Two-dimensional He⁺ at 0.5 bohr from a hard wall, in an electric field of 0.15, odd in x: a lower bound from the local energy, built term by term

An electron moves in the xz plane at distance r from a nucleus of charge 2 fixed at the origin. An electric field of 0.15 is parallel to z. A hard wall confines it to z ≥ −0.5. E is the lowest level that is odd in x. In atomic units
  H = −∇²/2 + V, with V = 3z/20 − 2/r.
A large variational calculation gives E ≈ −0.290582 (computed). The task is to prove a lower bound without a basis set.

The configurations are |z| ≤ r with z ≥ −0.5. The lowest state is unique and has no nodes beyond those that its symmetry forces, so it is χ times a function of r and z, where χ = x. As ∇²χ = 0, ∇²(χf) = χΔf, where Δf = ∇²f + 2∇χ·∇f/χ. Then
  |∇r|² = 1, |∇z|² = 1, ∇r·∇z = z/r, Δr = 3/r, Δz = 0.

The local energy of φ = χ exp(−S) is
  W = Hφ/φ = V + ΔS/2 − |∇S|²/2.
For any state ψ of this form, integration by parts gives ⟨ψ|H − W|ψ⟩ = ∫|∇ψ − ψ∇φ/φ|²/2 ≥ 0, so E ≥ inf W (Barta's inequality). Here S must be finite inside the region. It may have cusps, but no kink across a line, which would add a delta function to W. W is concave in the coefficients of S, so optimizing them is a convex problem with one constraint for each configuration, and only a few constraints are active. Adding a multiple of f to S changes W at the rate Δf/2 − ∇S·∇f. It can raise the best bound by at most its coefficient times the sum of these rates, weighted by the active constraints' Lagrange multipliers. Limits are for ε → 0⁺. Where W diverges, the constraint is that its leading coefficient is not negative, and the rates are those of that coefficient. The rates use the printed coefficients. Multipliers and optimized values are only computed. The multipliers add up to 1, apart from those where W diverges, and negligible ones are left out. “Proved” means that W ≥ the bound, with its denominators cleared, was verified rigorously for all configurations by Bernstein subdivision. Proved bounds are rounded down, and the gaps and their percentages come from the bounds and E as printed.

Start with S = αr + βz + γ ln(0.5 + z), for which
  W = (3α − 4)/(2r) − α²/2 + 3z/20 − γ/(2(0.5 + z)²) − (β + γ/(0.5 + z))²/2 − αz(β + γ/(0.5 + z))/r.
With γ = −0.4, β = 0.24 and α = 1.36, E ≥ −0.69 is proved, which leaves a gap of 0.40 to the computed E.
At the optimum, the active constraints are:
  (1) r = 1/ε + 0.9, z = 0.9 (far away, at 90° to +z): W → −α²/2 − β²/2 − 5βγ/7 − 25γ²/98 − 25γ/98 + 27/200, multiplier 0.64
  (2) r = 1.8, z = 1.8 (along +z): multiplier 0.23
  (3) r = 0.15, z = −0.15 (along −z): multiplier 0.13
Constraint (1) lies on r = 1/ε + z, where
  W → −α²/2 + 3z/20 − γ/(2(0.5 + z)²) − (β + γ/(0.5 + z))²/2.

Each new term comes from a scan of simple ones, with constants sized from the variational wave function. Every candidate in turn is added, with all the coefficients roughly optimized, and one is picked by how much of the gap it closes, with a penalty for a long Δf. The other candidates shown are sampled afterwards, favouring those that gain, but leaving out any that beat it or nearly tie. Pairs of the candidates shown are tried too, though some may be skipped. A pair is kept only if it looks clearly better than those tried that include the term picked and have no tiny coefficient. The search also tries dropping a term that it added earlier, or changing any constant in it. These tries are reported only when they are adopted.

Round 1. About 50 candidates are tried for a term δf, including these:
  f = 1/(1 + r + z), Δf = −3/(r(1 + r + z)²) + 4/(1 + r + z)³ + 4z/(r(1 + r + z)³).
  f = 1/(1 + z), Δf = 2/(1 + z)³.
  f = z²/(0.5 + r), Δf = 2/(0.5 + r) − 7z²/(r(0.5 + r)²) + 2z²/(0.5 + r)³.
  f = r², Δf = 8. It makes ε²W → −2δ² at r = 1/ε, z = 0, so δ = 0.
  f = z³/(2 + r)³, Δf = 6z/(2 + r)³ − 27z³/(r(2 + r)⁴) + 12z³/(2 + r)⁵.
  f = ln(1 + z), Δf = −1/(1 + z)².
  f = ln(1 + r + z), Δf = 3/(r(1 + r + z)) − 2/(1 + r + z)² − 2z/(r(1 + r + z)²).
With all the coefficients optimized again:
  f | rates at (1), (2), (3) | weighted sum | best δ | bound
  1/(1 + r + z) | 0, 0.14, −10 | −1.3 | −0.70 | −0.38
  1/(1 + z) | 0.13, 0.23, −1.5 | −0.059 | −0.92 | −0.66
  z²/(0.5 + r) | 0, −1.8, −0.55 | −0.49 | −0.053 | −0.67
  z³/(2 + r)³ | 0, −0.20, −0.017 | −0.048 | −0.51 | −0.68
  ln(1 + z) | −0.114, −0.573, 1.97 | 0.051 | 1.1 | −0.66
  ln(1 + r + z) | 0, −0.53, 10 | 1.2 | 0.61 | −0.43
Keep 1/(1 + r + z), so that S = αr + βz + γ ln(0.5 + z) + δ/(1 + r + z).
With δ = −0.7, γ = −0.82, β = 0.17 and α = 1.12, E ≥ −0.38 is proved, which leaves a gap of 0.089.
At the optimum, the active constraints are:
  (1) r = 1.25, z = 0.71 (at 55° to +z): multiplier 0.84
  (2) r = 1/ε + 0.8, z = 0.8 (far away, at 90° to +z): W → −α²/2 − β²/2 − 10βγ/13 − 50γ²/169 − 50γ/169 + 3/25, multiplier 0.14
  (3) r = 0.34, z = −0.34 (along −z): multiplier 0.02
Constraint (3) lies on r = −z, where
  W = −(3α − 3δ − 4)/(2z) + 3z/20 − γ/(2(0.5 + z)²) − (α − β − γ/(0.5 + z))²/2.

Round 2. About 50 candidates are tried for a term ηf, including these:
  f = z², Δf = 2. It makes ε²W → −2η² at r = 1/ε, z = 1/ε, so η = 0.
  f = ln(3 + r − z), Δf = 3/(r(3 + r − z)) − 2/(3 + r − z)² + 2z/(r(3 + r − z)²).
  f = z/(5 + r), Δf = 2z/(5 + r)³ − 5z/(r(5 + r)²).
  f = ln(5 + z²), Δf = 2/(5 + z²) − 4z²/(5 + z²)².
  f = 1/(5.5 + z), Δf = 2/(5.5 + z)³.
  f = ln(1 + r + z).
One more from the sample is left out, because its weighted sum of rates is unreliable.
With all the coefficients optimized again:
  f | rates at (1), (2), (3) | weighted sum | best η | bound
  ln(3 + r − z) | 0.11, 0, −2.3 | 0.046 | no gain (meaning under about 1% of what is left to gain)
  z/(5 + r) | −0.057, 0, 1.2 | −0.024 | −2.4 | −0.366
  ln(5 + z²) | 0.083, 0.27, −0.62 | 0.095 | 0.24 | −0.361
  1/(5.5 + z) | 0.011, −0.0076, −0.22 | 0.0038 | 9.6 | −0.359
  ln(1 + r + z) | −0.18, 0, 4.4 | −0.063 | −0.082 | −0.374
Keep 1/(5.5 + z), so that S = αr + βz + γ ln(0.5 + z) + δ/(1 + r + z) + η/(5.5 + z).
With η = 10, δ = −0.8, γ = −0.79, β = 0.378 and α = 1.12, E ≥ −0.362 is proved, which leaves a gap of 0.071.
At the optimum, the active constraints are:
  (1) r = 1.28, z = 0.28 (at 77° to +z): multiplier 0.48
  (2) r = 1.34, z = 1.34 (along +z): multiplier 0.43
  (3) r = 1/ε + 0.7, z = 0.7 (far away, at 90° to +z): multiplier 0.07
  (4) r = 0.34, z = −0.34 (along −z): multiplier 0.02
Constraint (2) lies on r = z, where
  W = (3α − 4)/(2z) + 3z/20 − 3δ/(2z(1 + 2z)²) + 4δ/(1 + 2z)³ − γ/(2(0.5 + z)²) + η/(5.5 + z)³ − (α + β − 2δ/(1 + 2z)² + γ/(0.5 + z) − η/(5.5 + z)²)²/2.

Round 3. Try other constants in the term 1/(1 + r + z), written as 1/(k + r + z):
  k = 0.2: −0.390
  k = 0.5: −0.344
  k = 3: −0.441
  k = 5: −0.474
Keep k = 0.5, so that S = αr + βz + γ ln(0.5 + z) + δ/(0.5 + r + z) + η/(5.5 + z).
With η = 1, δ = −0.36, γ = −0.91, β = 0.264 and α = 1.125, E ≥ −0.347 is proved, which leaves a gap of 0.056.
At the optimum, the active constraints are:
  (1) r = 1.26, z = 1.26 (along +z): multiplier 0.487
  (2) r = 1/ε + 0.86, z = 0.86 (far away, at 90° to +z): multiplier 0.28
  (3) r = 0.67, z = 0.02 (at 88° to +z): multiplier 0.23
  (4) r = 0.42, z = −0.42 (along −z): multiplier 0.003

Round 4. About 45 candidates are tried for a term ζf, including these:
  f = ln(2 + r²), Δf = 8/(2 + r²) − 4r²/(2 + r²)².
  f = ln(1 + r + z).
  f = ln(5 + z²).
  f = ln(3 + r + z), Δf = 3/(r(3 + r + z)) − 2/(3 + r + z)² − 2z/(r(3 + r + z)²).
With all the coefficients optimized again:
  f | rates at (1), (2), (3), (4) | weighted sum | best ζ | bound
  ln(2 + r²) | 0.22, 0, 0.75, −3.0 | 0.27 | 0.11 | −0.335
  ln(1 + r + z) | −0.35, 0, 0.89, 3.6 | 0.045 | 0.15 | −0.340
  ln(5 + z²) | −0.28, 0.26, 0.21, −1.8 | −0.021 | −0.35 | −0.341
  ln(3 + r + z) | −0.19, 0, 0.50, 1.2 | 0.026 | 0.22 | −0.340
Keep ln(2 + r²), so that S = αr + βz + γ ln(0.5 + z) + δ/(0.5 + r + z) + η/(5.5 + z) + ζ ln(2 + r²).
With ζ = 0.1, η = 1, δ = −0.37, γ = −0.92, β = 0.259 and α = 1.062, E ≥ −0.337 is proved, which leaves a gap of 0.046.
The search went further, but those steps are left out, as each gained little or was not proved.

In all, S = 1.062r + 0.259z − 0.92 ln(0.5 + z) − 0.37/(0.5 + r + z) + 1/(5.5 + z) + 0.1 ln(2 + r²)
gives E ≥ −0.337. The gap is 12% of the first one. Optimized, all the terms give −0.335, and leaving out one that was added earlier would give:
  without 1/(0.5 + r + z): −0.68
  without 1/(5.5 + z): −0.336